Four protons and five neutrons in the 0d5/2 shell with a delta force: bounds on the lowest I = 5/2, T = 1/2 level

Four protons and five neutrons occupy one j = 5/2 orbit, a finite basis of 12 states, as in the simplest model of ²⁵Mg on a ¹⁶O core. In MeV,
H = −2 n₀ − 2.17 n₁ − 0.46 n₂ − 1.22 n₃ − 0.19 n₄ − 1.9 n₅,
where n_J counts the pairs of angular momentum J = 0, …, 5 (isospin 1 for even J, 0 for odd). The pair energies are those of an attractive contact force whose spin-triplet strength is 2 times its singlet strength, scaled and rounded. Bound E, the lowest of the two levels with total spin I = 5/2 and isospin T = 1/2.

After allowing for any numerical error, bounds are rounded outwards (lower ones down, upper ones up), and the certificate's collected terms down. Gaps and percentages come from the printed numbers.

⟨H⟩ depends only on the mean n_J ≥ 0, so minimizing it under any conditions that every state obeys bounds E from below. There are 9·8/2 = 36 pairs, so E ≥ 36·(−2.17) = −78.12. Written as a sum over pairs, T² fixes Y = n₀ + n₂ + n₄ at T(T + 1)/2 + 3·9·7/8 = 24. Likewise I² fixes X = 2 n₁ + 6 n₂ + 12 n₃ + 20 n₄ + 30 n₅ at I(I + 1) + 9·7·j(j + 1) = 35/4 + 2205/4 = 560. These sum rules give −52.700, at n₀ = 14, n₄ = 10 and n₅ = 12.

The square of the rank-k multipole operator (k = 2, …, 5) can't be negative. Recoupled into pairs, it is G_k = 9 + 2 Σ R_k(J) n_J ≥ 0, with R_k(J) = −6(−1)^J{5/2 5/2 J; 5/2 5/2 k} (a 6j symbol). The isovector one (k ≥ 1) is G′_k = 27 + 2 (Σ_(J even) − 3 Σ_(J odd)) R_k(J) n_J ≥ 0. The three holes form pairs too. In a channel of w = 2J + 1 (singlet) or 3(2J + 1) (triplet) states, reordering the operators counts h_J = n_J + w(1 − 2·9/12) ≥ 0 of them, so n₀ ≥ 3/2, n₁ ≥ 3/2, n₂ ≥ 15/2, n₃ ≥ 7/2, n₄ ≥ 27/2 and n₅ ≥ 11/2. The SO(5) quasi-spin Casimir gives n₀ = [(9 − v)(9 − v)/4 + t(t + 1) − 3/4]/6 at seniority v and reduced isospin t. State counting allows (v, t) = (1, 1/2) and (3, 1/2), with n₀ = 8/3 and 3/2, so n₀ ≤ 8/3.

Of these 16 inequalities the minimum violates ten. Each step imposes the violated one that raises the bound most. Only the closest runners-up are named.
1. Imposing n₀ ≤ 8/3 gives E ≥ −36.559, at n₀ = 8/3, n₂ = 340/21, n₄ = 36/7 and n₅ = 12. In its place, G₅ (which was −19) would give −42.123, G₃ (which was −25) would give −42.655 and G′₁ (which was −50) would give −43.933.
2. Imposing n₃ ≥ 7/2 gives E ≥ −32.964, at n₀ = 8/3, n₂ = 491/42, n₃ = 7/2, n₄ = 135/14 and n₅ = 17/2. In its place, n₄ ≥ 27/2 would give −35.430, G′₁ (which was −50) would give −35.513 and G₄ (which was −3.0) would give −35.749.
3. Imposing n₄ ≥ 27/2 gives E ≥ −32.443, at n₀ = 8/3, n₁ = 27/14, n₂ = 47/6, n₃ = 7/2, n₄ = 27/2 and n₅ = 46/7. In its place, G′₁ (which was −21) would give −32.525.
Now all 16 hold. For a certificate, subtract the conditions with rounded multipliers, collect terms, and give all 36 pairs the lowest coefficient:
H ≥ H − 1.4821 (8/3 − n₀) − 0.85357 h₃ − 0.135 h₄ − 1.6714 (Y − 24) − 0.0096429 (X − 560)
≥ 46.37135 − 2.18930 n₀ − 2.18929 n₁ − 2.18926 n₂ − 2.18929 n₃ − 2.18926 n₄ − 2.18929 n₅
≥ 46.37135 − 36·2.18930 ≥ −32.444. The unrounded certificate, which isn't printed, proves the stronger −32.443.
Leaving out one group at a time, the linear program falls to −33.809 without the hole pairs and to −32.937 without seniority, and can spare the G′_k, the even-rank G_k or the odd-rank G_k.

Trial states in this sector bound E from above. The one of seniority 1, with n_J ≈ 2.67, 1.71, 7.62, 4.00, 13.71, 6.29, gives E ≤ −31.986. One of greatest G₂, with n_J ≈ 2.48, 1.93, 8.00, 3.57, 13.52, 6.50, gives E ≤ −32.109. The best I = 5/2, T = 1/2 vector in 9 determinants (10 ms), with n_J ≈ 2.59, 1.86, 7.85, 3.68, 13.56, 6.46, gives E ≤ −32.158. The best vector's excess of 0.286 MeV over −32.444 comes from the certificate's terms (multiplier times value in the unrounded state), led by 0.85357·0.183 for h₃ (55%), 1.4821·0.0803 for (8/3 − n₀) (42%) and 0.135·0.0648 for h₄ (3%).

For O of the form a†a†a† (T1) or a†a†a (T2), the three-body terms of O†O + OO† ≥ 0 cancel, which leaves 25 matrix conditions on the n_J, of size ≤ 6. Step 3 satisfies them all, so they gain nothing.
conditions | E ≥ | gap | time
sum rules | −52.700 | 1028% | <1 ms
linear program | −32.443 | 14% | 2 ms
+ T1 | −32.443 | 14% | 20 ms
+ T2 | −32.443 | 14% | 40 ms
Gaps to the upper bound are shares of the 1.999 MeV of binding below −30.159, the mean energy of all T = 1/2 states. So −32.443 ≤ E ≤ −32.158 MeV, with the lower bound from the unrounded certificate.

Nearby spins have these numbers of levels, two lower bounds and upper bound.
I | levels | linear program | + T1, T2 | E ≤
1/2 | 1 | −30.80 | −30.80 | −29.50
3/2 | 1 | −30.77 | −30.77 | −30.36
5/2 | 2 | −32.45 | −32.45 | −32.15
7/2 | 2 | −30.65 | −30.65 | −30.58
9/2 | 1 | −30.56 | −30.55 | −30.15
11/2 | 1 | −30.38 | −30.37 | −29.63
13/2 | 1 | −30.13 | −30.13 | −30.12
The lowest T = 1/2 level lies at or below −32.15. Run on all 7 possible spins, the linear program proves that it has I = 5/2, the least bound among the rest being −30.80 at I = 1/2.